Raising a lower bound with batches of operators: 6 electrons in 7 orbitals of triplet cyanocarbene

Triplet cyanocarbene (C₂HN, SMILES N#C[CH], with its heavy atoms numbered from the left). It lies along z. Bond lengths in Å: N–C2 1.20; C2–C3 1.27. We keep 6 electrons in 7 localized ROHF/6-31G orbitals of the triplet, and freeze the other 14. Filled in the mean field: 1 = sp(N), 2 = πy(N–C2). Half filled: 3 = px(N) − px(C3), 4 = py(N) − py(C3). Empty: 5 = πy*(N–C2–C3), 6 = outer py(C3), 7 = outer sp(N). Outer orbitals lie beyond the valence shells.

Let a_p and b_p remove an up and a down electron from orbital p, and E_pq = a_p†a_q + b_p†b_q. Then H = Σ h_pq E_pq + ½ Σ (pq|rs) (E_pq E_rs − δ_qr E_ps) is defined by these rounded integrals, with h_pq = h_qp and (pq|rs) = (qp|rs) = (rs|pq). Any others are set to zero. That can drop small repulsion integrals. With that and the rounding, this H is only a model of the active space. Energies are in millihartree.
h11 = −2791, h22 = −2444, h33 = −1996, h44 = −1952, h55 = −2002, h66 = −924, h77 = −1354, h17 = 406, h24 = −197, h25 = −151, h26 = 101, h45 = −285, h46 = −163, h56 = −50
(11|11) = 767, (11|22) = 431, (11|33) = 287, (11|44) = 287, (11|55) = 440, (11|66) = 180, (11|77) = 618, (22|22) = 471, (22|33) = 327, (22|44) = 343, (22|55) = 478, (22|66) = 280, (22|77) = 364, (33|33) = 449, (33|44) = 410, (33|55) = 354, (33|66) = 378, (33|77) = 250, (44|44) = 449, (44|55) = 373, (44|66) = 409, (44|77) = 250, (55|55) = 507, (55|66) = 312, (55|77) = 368, (66|66) = 421, (66|77) = 167, (77|77) = 545
(12|12) = 36, (13|13) = 22, (14|14) = 22, (15|15) = 46, (17|17) = 131, (23|23) = 6, (24|24) = 83, (25|25) = 120, (26|26) = 17, (27|27) = 10, (34|34) = 20, (35|35) = 7, (36|36) = 9, (37|37) = 6, (45|45) = 92, (46|46) = 73, (47|47) = 6, (56|56) = 30, (57|57) = 12
(11|17) = −187, (11|24) = 138, (11|25) = 120, (11|26) = −4, (11|45) = 143, (11|46) = 17, (11|56) = 19, (22|17) = −73, (22|24) = 50, (22|25) = −22, (22|26) = −30, (22|45) = 63, (22|46) = 34, (22|56) = 17, (33|17) = −41, (33|24) = −46, (33|25) = 3, (33|26) = −36, (33|45) = −52, (33|46) = 80, (33|56) = −38, (44|17) = −41, (44|24) = −54, (44|25) = 11, (44|26) = −38, (44|45) = −62, (44|46) = 88, (44|56) = −45, (55|17) = −84, (55|24) = 34, (55|25) = −30, (55|26) = −41, (55|45) = 49, (55|46) = 51, (55|56) = 14, (66|17) = −10, (66|24) = −84, (66|25) = −25, (66|26) = −34, (66|45) = −90, (66|46) = 75, (66|56) = −45, (77|17) = −121, (77|24) = 107, (77|25) = 90, (77|26) = −3, (77|45) = 111, (77|46) = 14, (77|56) = 15
(12|14) = 28, (12|15) = 38, (12|16) = 2, (12|27) = −5, (12|47) = −4, (12|57) = −11, (13|37) = −3, (14|15) = 31, (14|16) = 2, (14|27) = −4, (14|47) = −3, (14|57) = −8, (15|16) = 3, (15|27) = −8, (15|47) = −5, (15|57) = −13, (17|24) = −41, (17|25) = −49, (17|45) = −44, (17|46) = −2, (17|56) = −4, (23|34) = −4, (23|35) = 6, (24|25) = 49, (24|26) = 13, (24|45) = 80, (24|46) = −27, (24|56) = 24, (25|26) = 15, (25|45) = 31, (25|46) = 4, (25|56) = −18, (26|45) = 14, (26|46) = −29, (26|56) = 7, (27|47) = 8, (27|57) = 10, (34|35) = −5, (34|36) = 4, (35|36) = −3, (45|46) = −36, (45|56) = 33, (46|56) = −35, (47|57) = 8

E₀ is the lowest energy of this finite-basis H for 6 electrons with total spin 1. ⟨H⟩ is linear in the moments γ_pq = ⟨E_pq⟩ and Γ(pq|rs) = ⟨E_pq E_rs⟩ − δ_qr γ_ps, the spin-free one- and two-electron reduced density matrices (RDMs). As H is real, we can take the state to be real, with γ_pq = γ_qp and Γ(pq|rs) = Γ(rs|pq) = Γ(qp|sr). Minimizing ⟨H⟩ over all values of the moments that meet a chosen set of necessary conditions is a semidefinite program, and gives a lower bound (the variational 2-RDM method, or bootstrap).

Our operators are the excitations E_pq, the triplet excitations M_pq = √6 b_p†a_q, the singlet pairs S_pq = b_q a_p + b_p a_q, the triplet pairs T_pq = √6 a_q a_p, the hole pairs S† and T†, and c_p = √2 a_p and c†. The square roots only clear fractions. Averaging a state over all directions of its spin leaves γ and Γ unchanged, so we always do so, for trial states too. Then γ and Γ determine the averages of our operators' products.

The N-representability conditions that we impose are:
- Sum rules, two for the number of electrons and one for the total spin: Σ γ_pp = 6, Σ_r Γ(pq|rr) = 5γ_pq and Σ Γ(pq|qp) = −10.
- Box bounds: 0 ≤ γ_pp ≤ 2, 0 ≤ Γ(pp|qq) ≤ 4, and any other γ is within ±1 and Γ within ±2.
- ⟨A†A⟩ ≥ 0 for each single operator A above.
- The square O†O has ⟨O†O⟩ ≥ 0 for every real combination O of the operators in a chosen basis, so that their moment matrix ⟨A†B⟩ is positive semidefinite. It has a block for each type of operator, and the constant 1 counts as type E. Complete blocks give the P (S, T), Q (S†, T†) and G (E, M) conditions.

This H is small enough to diagonalize, so we do that first. To make a trial state, we take the main kets of the exact lowest state, and optimize and round their amplitudes. This trial state, which we don't normalize, gives an upper bound. In its kets, pq creates the singlet pair a_p†b_q† + a_q†b_p†, pp creates a_p†b_p†, and a lone p creates a_p†.
ψ = 100|11 22 3 4⟩ − 18|11 45 2 3⟩ − 13|11 55 3 4⟩ + 9|11 25 3 4⟩ − 9|11 44 2 3⟩ + 5|11 44 3 5⟩ − 5|22 77 3 4⟩ + 4|11 22 3 5⟩ − 3|22 55 3 4⟩ − 2|11 34 2 5⟩ − 2|11 55 2 3⟩ + 2|17 22 3 5⟩ + 2|17 25 3 4⟩ + 2|17 44 2 3⟩ + 2|22 44 3 5⟩ + |11 44 3 6⟩ − |11 56 3 4⟩ + |11 66 2 3⟩ + |15 27 3 4⟩ + |24 77 3 5⟩ + |55 77 3 4⟩
Its energy is U ≈ −8837.602, and its correlation energy, counted from its first ket, is 55. The orbitals hold 1.99, 1.91, 1.00, 1.01, 0.08, 0.00 and 0.01 electrons. By the gap we mean U minus the lower bound, and by a gain or loss a rise or fall of the lower bound. We also solve with complete blocks beforehand, and use that bound and E₀ to judge our progress and decide when to stop.

We start from 99 operators, and add 11 by a quick search that, after each solve, takes the candidate with the highest estimated gain per operator. That gives this basis:
Complete blocks: c, c†
Block E: all but E13, E23, E31, E32, E34, E35, E36, E37, E41, E42, E43, E53, E54, E61, E62, E63, E65, E67, E73, E74 and E76
Block M: M11, M12, M15, M17, M21, M22, M25, M27, M33, M44, M45, M46, M51, M52, M55, M57, M64, M66, M71, M72, M75, M77
Block S: all but S13, S14, S16, S23, S24, S26, S34, S35, S36, S37, S45, S47 and S67
Block S†: all but S13†, S14†, S16†, S23†, S26†, S34†, S35†, S36†, S37†, S47†, S56† and S67†
Block T: T12, T15, T17, T25, T27, T46, T57
Block T†: T12†, T15†, T17†, T25†, T27†, T46†, T57†
The bound is then −8984.1.

For a large molecule, one solve for each operator is too slow, so here we add batches of up to 6. A candidate is an operator or small group that would give its block a negative eigenvalue at the minimizer, and its square is that of the lowest eigenvector. In each round we shortlist up to 80 candidates, by cheap estimates that use ψ. Choices are made before rounding, and ties or very near ties are broken arbitrarily. Gains, losses and computed bounds follow from the rounded gaps, so a very small gain or loss shows as zero. Moments, matrix entries, weights and other diagnostics are each rounded from unrounded values, so they can disagree in the last digits, or show as zero when small. Numbers are computed in floating point unless they are called proved. Proved bounds are rounded outwards, and the windows between them come from the printed numbers, as do percentages. By the minimizer we mean the optimal moments, taken near their analytic centre if they aren't unique.

If a square averages to −v at the minimizer, forcing it up to zero should raise the bound by about kv²/2, where k is its stiffness. A new operator often gains more than that, since it allows other squares too. One extra solve gives the stiffness of every square: 1/k = gᵀ(∇²Φ)⁻¹g, where g is the gradient of that average with respect to the independent moments, and Φ = −μ Σ log det is the interior-point solver's barrier, summed over the blocks and scalar inequalities, at the central path's point with μ = gap/200.

Candidates can overlap, if they push the minimizer the same way. With C_ij = g_iᵀ(∇²Φ)⁻¹g_j, the overlap of two is C_ij/√(C_ii C_jj), and a batch's joint estimate is the maximum of w·v − wᵀCw/2 over weights w ≥ 0. We fill batches in several ways: by violation per operator, by estimate per operator, by whatever adds most to the joint estimate per operator, and by estimate within each of the two most promising blocks, if that gives a full batch that is new. To offset the factors √6, we divide the violations in blocks M, T and T† by 3 before comparing them. We then solve again for each batch and keep the best. The gains of single candidates and pairs are shown only for comparison, and the pairs are mostly those with the lowest and highest overlaps.

The dual solution is a certificate: it writes ⟨H⟩ as the bound plus nonnegative terms, such as weighted squares. A term's slack is its value in ψ, so the slacks add up to the gap and show where the bound, or ψ, falls short. In a tight certificate, an operator's square can therefore have a large weight only if the operator nearly annihilates ψ. A certificate's split into squares isn't unique, so squares that we quote in different places can come from different splits.

Round 1. The gap is 146.5.
Terms with most slack, taking at most one from each block: the square of E11 + 0.83 E77 + 0.59 E45 − 2.64 + … with weight 320 has 46; the square of M25 − 0.53 M44 − 0.41 M22 − 0.25 M55 + … with weight 45 has 21; 8.0(2 − Γ(23|34)) has 16.
The off-diagonal moments that lower the minimizer's energy most, relative to ψ, are Γ(24|45) = −0.58 (−0.27 in ψ; coefficient 160 in ⟨H⟩, counting every term with this moment), Γ(17|24) = 0.44 (0.04 in ψ; coefficient −82 in ⟨H⟩) and Γ(17|45) = 0.33 (0.03 in ψ; coefficient −88 in ⟨H⟩).
The candidates in any of the batches:
add | lowest eigenvector of the enlarged matrix | eigenvalue −v | eigenvector's square in ψ | k | kv²/2 | gain
E23, E43 | 0.7 E43 − 0.7 E23 | −2.0 | 0.01 | 80 | 160 | 15.9
E32, E34 | 0.8 E34 − 0.6 E32 | −1.6 | 0.50 | 58 | 74 | 13.7
E35, E36 | 0.7 E35 − 0.7 E36 | −2.1 | 0.01 | 49 | 108 | 12.6
M24 | 0.8 M24 + 0.6 M33 − 0.1 M25 + 0.1 M45 + … | −2.9 | 1.1 | 20 | 84 | 23.6
M56 | 0.8 M56 + 0.6 M33 − 0.1 M55 + 0.1 M45 + … | −3.1 | 1.0 | 13 | 62 | 21.4
S23, S34 | 0.8 S34 − 0.6 S23 | −1.6 | 0.51 | 53 | 68 | 13.9
S24 | 0.6 S66 + 0.4 S46 − 0.4 S55 − 0.3 S24 + … | −0.17 | 0.089 | 130 | 1.9 | 5.7
S35, S36 | 0.7 S35 − 0.7 S36 | −2.1 | 0.01 | 47 | 104 | 12.6
S45 | 0.6 S66 − 0.6 S45 + 0.3 S44 − 0.2 S56 + … | −0.30 | 0.026 | 91 | 4.1 | 10.7
S23†, S34† | 0.7 S23† − 0.7 S34† | −2.0 | 0.01 | 64 | 128 | 16.0
Some pairs of them:
one | other | overlap | gain from both
E35, E36 | M56 | 0.90 | 21.4
E35, E36 | S35, S36 | 0.96 | 12.6
M56 | S35, S36 | 0.92 | 21.4
S24 | S45 | −0.20 | 30.6
The batches:
filled by | candidates | sum of estimates | joint estimate | gain
most violated | E35, E36; M56; S35, S36; M24 | 358 | 192 | 44.8
highest estimates | M24; E23, E43; S23†, S34†; M56 | 434 | 227 | 44.9
best joint estimate | M24; M56; E23, E43; E35, E36 | 414 | 274 | 45.0
block E only | E23, E43; E35, E36; E32, E34 | 342 | 274 | 37.0
block S only | S35, S36; S23, S34; S45; S24 | 178.0 | 180 | 64.4
We keep S23, S24, S34, S35, S36 and S45. To see why S45 and S24 go together, note that S45|11 45 2 3⟩ = 2 S24|11 22 3 4⟩ and S45|11 25 3 4⟩ = S24|11 22 3 4⟩. In ψ, |11 45 2 3⟩, |11 25 3 4⟩ and |11 22 3 4⟩ have amplitudes −18, 9 and 100, so they cancel in S45 + 0.27 S24. Its square averages to 0.011 in ψ, against 0.078 for S45 alone. The new certificate has S24 in the square of S45 − 0.93 S46 + 0.55 S56 + 0.5 S24 + …, with weight 45, and its cross terms with S24 supply −41 of the coefficient −76 of Γ(26|44) in ⟨H⟩.

Round 2. The gap is 82.1.
Slack in each block or other part of the certificate, leaving out any that rounds to zero: single operators 3, E 48, M 14, S 10, S† 7.
The candidates in any of the batches:
add | eigenvector | −v | in ψ | k | kv²/2 | gain
E41 | 0.9 E27 − 0.3 E15 − 0.2 E41 + 0.2 E12 + … | −0.045 | 0.051 | 270 | 0.3 | 1.1
E42 | 0.6 E17 − 0.6 E45 − 0.4 E42 − 0.2 E11 + … | −0.25 | 0.10 | 160 | 5.0 | 34.1
E54 | 0.6 E17 − 0.5 E24 − 0.4 E54 − 0.2 E45 + … | −0.29 | 0.10 | 150 | 6.3 | 37.0
E62 | 0.6 E26 + 0.5 E25 + 0.3 E17 + 0.09 E62 + … | −0.013 | 0.027 | 5500 | 0.5 | 1.7
E65 | 0.7 E17 + 0.4 E65 − 0.3 E66 + 0.3 E45 + … | −0.058 | 0.025 | 390 | 0.7 | 3.8
E74 | 0.9 E15 + 0.3 E14 − 0.1 E27 − 0.09 E74 + … | −0.0083 | 0.021 | 2100 | 0.1 | 0.4
M14 | 0.8 M14 − 0.6 M12 + 0.1 M72 + 0.08 M21 + … | −0.18 | 0.10 | 71 | 1.2 | 3.3
M42 | 0.8 M17 − 0.4 M45 + 0.4 M42 − 0.2 M25 + … | −0.33 | 0.30 | 26 | 1.4 | 5.1
M62 | 0.5 M25 − 0.5 M66 − 0.4 M46 − 0.06 M62 + … | −0.016 | 0.081 | 760 | 0.1 | 0.9
S14 | 0.9 S57 − 0.4 S14 − 0.08 S12 + … | −0.21 | 0.14 | 64 | 1.4 | 3.5
S47 | S47 − 0.3 S12 + 0.1 S57 − 0.09 S27 + … | −0.15 | 0.13 | 75 | 0.8 | 2.3
S14† | 0.8 S14† + 0.5 S12† − 0.2 S57† + 0.1 S15† + … | −0.20 | 0.084 | 140 | 2.8 | 10.5
S16† | 0.6 S15† + 0.6 S12† + 0.5 S16† + … | −0.018 | 0.0051 | 160 | <0.1 | 0.3
S23†, S34† | 0.7 S23† − 0.7 S34† | −0.30 | 0.012 | 38 | 1.7 | 1.5
S47† | 0.9 S12† − 0.4 S47† + 0.1 S27† + 0.07 S15† + … | −0.23 | 0.15 | 35 | 0.9 | 2.4
S56† | 0.8 S22† − 0.4 S25† + 0.3 S11† + 0.08 S56† + … | −0.011 | 0.043 | 770 | <0.1 | 0.5
T45 | 0.9 T46 − 0.5 T45 + 0.1 T25 + 0.1 T17 | −0.081 | 0.020 | 270 | 0.9 | 2.6
Some pairs of them:
one | other | overlap | gain from both
E42 | S14 | −0.62 | 41.0
M14 | S16† | 0.06 | 3.4
M42 | S47† | 0.91 | 5.5
S47 | S47† | 0.98 | 2.7
The batches:
filled by | candidates | sum of estimates | joint estimate | gain
most violated | E54; E42; S47†; S14; S14†; S47 | 17.2 | 34 | 65.7
highest estimates | E54; E42; S14†; S14; M42; M14 | 18.1 | 34 | 66.3
best joint estimate | E54; E42; S14†; M42; M62; T45 | 16.5 | 36 | 67.4
block E only | E54; E42; E65; E62; E41; E74 | 12.9 | 31 | 66.6
block S† only | S14†; S47†; S23†, S34†; S56†; S16† | 5.4 | 11 | 19.3
We keep E42, E54, M42, M62, S14† and T45.

Round 3. The gap is 14.66.
Terms with most slack: the square of S34 − 0.16 S23 − 0.13 S35 + 0.09 S36 with weight 21 has 1.6; the square of E17 − 0.95 E11 − 0.92 E77 + 2.59 + … with weight 171 has 1.5.
The candidates in any of the batches:
add | eigenvector | −v | in ψ | k | kv²/2 | gain
E41 | 0.6 E15 − 0.5 E47 + 0.4 E12 + 0.08 E41 + … | −0.0041 | 0.010 | 5400 | 0.05 | 0.18
E62 | 0.5 E46 − 0.5 E26 − 0.3 E25 − 0.03 E62 + … | −0.0018 | 0.0052 | 56000 | 0.09 | 0.33
E65 | 0.8 E17 − 0.6 E65 − 0.08 E46 − 0.07 E45 + … | −0.059 | 0.023 | 99 | 0.17 | 0.77
E67 | 0.7 E67 − 0.7 E21 + 0.03 E57 + … | −0.66 | 0.043 | 0.26 | 0.06 | 0.04
E74 | 0.8 E15 − 0.4 E12 − 0.2 E27 − 0.08 E74 + … | −0.0052 | 0.011 | 4100 | 0.06 | 0.17
E76 | 0.7 E76 − 0.7 E12 + … | −0.70 | 0.004 | 0.26 | 0.06 | 0.04
M24 | 0.8 M24 − 0.4 M22 + 0.2 M33 − 0.2 M55 + … | −0.12 | 0.22 | 100 | 0.72 | 1.01
M26 | 0.7 M26 + 0.7 M17 − 0.03 M71 + … | −1.4 | <0.01 | 0.066 | 0.06 | 0.36
M54 | 0.7 M17 − 0.5 M55 + 0.3 M46 + 0.1 M54 + … | −0.020 | 0.049 | 680 | 0.14 | 0.36
M67 | 0.8 M67 + 0.6 M21 + 0.05 M12 + … | −0.55 | 0.12 | 0.26 | 0.04 | 0.03
M74 | 0.6 M15 − 0.6 M27 − 0.4 M12 + 0.05 M74 + … | −0.0042 | 0.014 | 1900 | 0.02 | 0.03
M76 | 0.7 M76 + 0.7 M12 + 0.03 M21 − 0.03 M75 + … | −0.68 | 0.013 | 0.26 | 0.06 | 0.05
S16 | 0.7 S16 − 0.7 S27 + … | −0.70 | 0.003 | 0.26 | 0.06 | 0.03
S16† | 0.7 S16† − 0.7 S27† + … | −0.65 | 0.045 | 0.26 | 0.05 | 0.03
S56† | 0.8 S11† + 0.4 S22† + 0.2 S45† + 0.06 S56† + … | −0.0074 | 0.013 | 2100 | 0.06 | 0.16
T16 | 0.7 T16 − 0.7 T27 + 0.03 T15 + … | −0.70 | 0.009 | 0.26 | 0.06 | 0.04
T24 | 0.8 T46 + 0.4 T25 − 0.4 T45 − 0.09 T24 + … | −0.011 | 0.026 | 3200 | 0.19 | 0.39
T56 | 0.8 T56 − 0.5 T17 + 0.3 T45 − 0.2 T46 + … | −0.016 | 0.0060 | 620 | 0.08 | 0.18
Some pairs of them:
one | other | overlap | gain from both
E41 | S56† | −0.08 | 0.35
E62 | T24 | −0.08 | 0.72
M26 | S16 | 1.00 | 0.36
M26 | S16† | 1.00 | 0.36
The batches:
filled by | candidates | sum of estimates | joint estimate | gain
most violated | E76; S16; E67; S16†; M26; T16 | 0.35 | 0.07 | 0.50
highest estimates | M24; T24; E65; M54; E62; T56 | 1.39 | 1.2 | 2.59
best joint estimate | M24; E65; E62; M54; S56†; T56 | 1.26 | 1.2 | 2.50
block M only | M24; M54; M26; M76; M67; M74 | 1.04 | 0.89 | 1.81
block E only | E65; E62; E76; E67; E74; E41 | 0.49 | 0.38 | 1.33
We keep E62, E65, M24, M54, T24 and T56.

Round 4. The gap is 12.07.
Slack by part: single operators 1.5, E 3.6, M 4.0, S 1.6, S† 0.9, T 0.5.
The candidates in any of the batches:
add | eigenvector | −v | in ψ | k | kv²/2 | gain
E41 | 0.6 E15 + 0.5 E14 + 0.4 E12 + 0.05 E41 + … | −0.0018 | 0.0055 | 25000 | 0.04 | 0.12
E67 | 0.7 E67 − 0.7 E21 + 0.03 E57 + … | −0.59 | 0.043 | 0.20 | 0.03 | 0.02
E76 | 0.7 E76 − 0.7 E12 + … | −0.63 | 0.004 | 0.20 | 0.04 | 0.02
M26 | 0.7 M26 + 0.7 M17 − 0.03 M71 + … | −1.3 | <0.01 | 0.050 | 0.04 | 0.30
M74 | 0.6 M15 − 0.5 M27 − 0.5 M12 + 0.03 M74 + … | −0.0022 | 0.013 | 3000 | 0.01 | 0.02
S16 | 0.7 S16 − 0.7 S27 + … | −0.64 | 0.003 | 0.20 | 0.04 | 0.02
S47 | 0.9 S47 − 0.5 S27 − 0.06 S57 + … | −0.0028 | 0.0048 | 2600 | 0.01 | 0.01
S16† | 0.7 S16† − 0.7 S27† + … | −0.59 | 0.045 | 0.20 | 0.03 | 0.01
S47† | 0.7 S12† + 0.6 S14† + 0.4 S15† − 0.05 S47† + … | −0.0018 | 0.0037 | 22000 | 0.04 | 0.08
S56† | 0.8 S11† + 0.4 S22† + 0.3 S44† + 0.05 S56† + … | −0.0040 | 0.0077 | 4800 | 0.04 | 0.14
T16 | 0.7 T16 − 0.7 T27 + 0.04 T15 + … | −0.63 | 0.008 | 0.20 | 0.04 | 0.02
Some pairs of them:
one | other | overlap | gain from both
E41 | T16 | 0.00 | 0.14
M26 | S16 | 1.00 | 0.30
M74 | S47† | −0.11 | 0.11
S16 | S16† | 1.00 | 0.02
The batches:
filled by | candidates | sum of estimates | joint estimate | gain
most violated | S16; E76; E67; S16†; M26; T16 | 0.22 | 0.04 | 0.33
highest estimates | M26; S16; E76; T16; E41; S56† | 0.24 | 0.13 | 0.56
best joint estimate | M26; S47†; S56†; E41; M74; S47 | 0.18 | 0.18 | 0.67
We keep E41, M26, M74, S47, S47† and S56†.

Round 5. The gap is 11.40.
The candidates in any of the batches:
add | eigenvector | −v | in ψ | k | kv²/2 | gain
E23, E43 | 0.7 E23 − 0.7 E43 | −0.17 | 0.012 | 160 | 2.3 | 1.11
E61 | 0.5 E15 + 0.5 E14 + 0.4 E27 + 0.005 E61 + … | −0.000042 | 0.0047 | 18000 | <0.01 | 0.00
E67 | 0.7 E15 − 0.5 E47 − 0.4 E27 + 0.1 E67 + … | −0.00011 | 0.0035 | 22 | <0.01 | 0.00
E74 | 0.7 E27 − 0.4 E15 + 0.4 E16 + 0.025 E74 + … | −0.00055 | 0.0033 | 12000 | <0.01 | 0.02
E76 | 0.5 E57 − 0.5 E76 + 0.5 E12 − 0.3 E16 + … | −0.00035 | 0.0052 | 0.25 | <0.01 | 0.00
M41 | 0.7 M15 − 0.5 M27 − 0.4 M12 − 0.03 M41 + … | −0.0015 | 0.010 | 4600 | 0.01 | 0.02
M47 | 0.6 M15 − 0.5 M12 + 0.5 M57 + 0.1 M47 + … | −0.00026 | 0.013 | 4100 | <0.01 | 0.00
M56 | 0.7 M56 + 0.5 M25 + 0.3 M55 − 0.2 M24 + … | −0.018 | 0.029 | 0.92 | <0.01 | 0.21
S26 | 0.7 S26 − 0.4 S55 − 0.4 S44 + 0.3 S25 + … | −0.0047 | 0.0014 | 1.8 | <0.01 | 0.16
S23†, S34† | 0.7 S23† − 0.7 S34† | −0.17 | 0.012 | 160 | 2.3 | 1.09
S23†, S35† | S23† + 0.1 S35† | −0.012 | 0.015 | 1800 | 0.13 | 0.12
Some pairs of them:
one | other | overlap | gain from both
E23, E43 | S23†, S34† | 0.97 | 1.11
E67 | S26 | 0.82 | 0.16
E76 | M56 | −0.43 | 0.21
M47 | S23†, S34† | 0.03 | 1.09
The batches:
filled by | candidates | sum of estimates | joint estimate | gain
most violated | E23, E43; S23†, S34†; M56; S26 | 4.6 | 2.4 | 1.31
highest estimates | E23, E43; S23†, S34†; M41; E74 | 4.61 | 2.4 | 1.14
best joint estimate | E23, E43; S23†, S35†; E74; M47 | 2.43 | 3.3 | 1.40
block E only | E23, E43; E74; E61; E67; E76 | 2.3 | 2.4 | 1.13
We keep E23, E43, E74, M47, S23† and S35†.

With 30 operators added, the bound is −8847.60 and the gap is 10.00. We stop here, because little is left to gain in this way.

To judge what completing one block would gain, we can add up kv²/2 over the negative eigenvectors that it would have at the last minimizer:
block | lowest eigenvalue | Σ kv²/2 | gain
E | −0.0041 | 0.04 | 0.18
M | −0.020 | <0.01 | 0.31
S | −0.0042 | 0.04 | 0.22
S† | −0.0039 | 0.06 | 0.18
T | −0.0026 | <0.01 | 0.11
T† | 0.0026 | 0 | 0.00
Completing every block, which gives all of P, Q and G, would leave a gap of 9.36. Adding the T1 and T2 conditions as well, ⟨O†O + OO†⟩ ≥ 0 for every cubic O, would leave 1.880.

The sum-of-squares certificate for the conditions that we chose, rounded to rational numbers and verified in exact arithmetic, proves E₀ ≥ −8847.60. These are some of its main squares:
weight | operator | slack
522 | E17 − 0.23 E11 − 0.21 E77 + 0.56 + … | 0.9
209 | E11 + 0.96 E77 + 0.73 E22 − 3.65 + … | 0.8
153 | S25 − 0.24 S55 − 0.16 S45 − 0.12 S17 + … | 0.7
122 | S11† − 0.26 S17† + 0.15 S24† + 0.14 S22† + … | 0.4
90 | M25 − 0.15 M55 − 0.15 M44 − 0.14 M52 + … | 1.0
46 | E22 + 0.98 E55 − 0.73 E25 − 2.36 + … | 0.4
Since E17 takes an electron from the nearly empty outer sp(N), it nearly annihilates ψ, and its square averages to only 0.010 there.
Since S25 takes an electron from the nearly empty πy*(N–C2–C3), it nearly annihilates ψ, and its square averages to only 0.0064 there.
Note that M25|11 55 3 4⟩ = −M52|11 22 3 4⟩. These kets have amplitudes −13 and 100 in ψ, so they cancel in M25 − 0.13 M52. Its square averages to 0.090 in ψ, against 0.18 for M25 alone.

With the trial state, we have proved −8847.60 ≤ E₀ ≤ −8837.60, a window of 10.00, or 18% of ψ's correlation energy. Our earlier diagonalization gave E₀ ≈ −8838.97, so the lower bound is off by 8.63 and the upper by 1.37.